A stack of three layers of electrons and holes

Fermions with the Coulomb interaction fill parallel planes, each with density 1/(πr_s²) and a neutralizing background in that plane, with no tunnelling. In Hartree units, we bound the ground-state energy per particle, ε, for d = 20, 50 and 80.

Layer | Height z | Charge | r_s | Flavours | Principal masses
1 | 0 | −1 | 60 | 4 | 5
2 | d | −1 | 40 | 6 | 1
3 | 2d | 1 | 30 | 2 | 5, 25

Bounds on ε are rounded outwards (lower ones down, upper ones up). Gaps and the trial's gain come from the printed numbers.

A layer with ν flavours has kinetic energy at least t = 1/(ν m r_s²), and its Fermi sea has the exchange energy −8/(3π√ν r_s), with m the masses' geometric mean and exchange reduced by the ellipse. From above, each layer is independently a sea, a polarized sea or a crystal (a polarized determinant of Gaussians on a triangular lattice). Let x be its share of the particles.

Layer | Share x | t | Exchange | Best state | Kinetic | Potential
1 | 4/29 | 0.0000139 | −0.00707 | crystal | 0.000481 | −0.01804
2 | 9/29 | 0.000104 | −0.00866 | crystal | 0.00205 | −0.02602
3 | 16/29 | 0.0000497 | −0.0192 | crystal | 0.000961 | −0.03592
So Σxt = 0.00006 and ε ≤ −0.0291.

From below (Onsager, Lieb–Narnhofer), smear each charge of layer i, and its background, over a ball of radius Rᵢ, and let zᵢⱼ be the layers' distances. By Newton's theorem that can only lower repulsion, and leaves attraction alone if Rᵢ + Rⱼ ≤ zᵢⱼ. The smeared energy is positive, once the self-energies 3x/(5R) are added. A sheet's potential is −2πn|z|, so unsmearing the backgrounds costs xᵢ⟨|zᵢⱼ + h − h′| − zᵢⱼ⟩/r_s,j² for each ordered pair of layers, h and h′ being heights in their balls. Within a layer that's 18xR/(35r_s²). For hollow shells 3/5 and 18/35 become 1/2 and 2/3.

d = 20 | 1 | 2 | 3
R | 28.8 | 8.8 | 11.2
R/r_s | 0.48 | 0.22 | 0.37
self-energy | 0.00287 | 0.02116 | 0.02956
own background | 0.00057 | 0.00088 | 0.00353
Opposite charges about touch for 1–3 (28.8 + 11.2 ≤ 40) and 2–3 (8.8 + 11.2 ≤ 20). The overlap 1–2 (28.8 + 8.8 > 20) costs 0.00010. So ε ≥ 0.00006 − 0.05359 − 0.00498 − 0.00010, which certifies −0.0587.

d = 50 | 1 | 2 | 3
R | 55 | 25 | 25
R/r_s | 0.92 | 0.63 | 0.83
self-energy | 0.00150 | 0.00745 | 0.01324
own background | 0.00108 | 0.00249 | 0.00788
Opposite charges about touch for 2–3 (25 + 25 ≤ 50). The overlap 1–2 (55 + 25 > 50) costs 0.00006. So ε ≥ 0.00006 − 0.02219 − 0.01145 − 0.00006, which certifies −0.0337.

d = 80 | 1 | 2 | 3
R | 63 | 43 | 32
R/r_s | 1.1 | 1.1 | 1.1
self-energy | 0.00131 | 0.00433 | 0.01034
own background | 0.00124 | 0.00429 | 0.01009
The overlap 1–2 costs less than 0.00001. So ε ≥ 0.00006 − 0.01598 − 0.01562 − 0.00001, which certifies −0.0316.

ε ≥ | d = 20 | d = 50 | d = 80
equal shells | −0.0556 (R = 10) | −0.0341 (R = 25) | −0.0336 (R = 30)
unequal shells | −0.0514 | −0.0334 | −0.0328
unequal balls | −0.0587 | −0.0337 | −0.0316
best gap/0.0292, the trial's gain over Σxt | 76% | 15% | 8.6%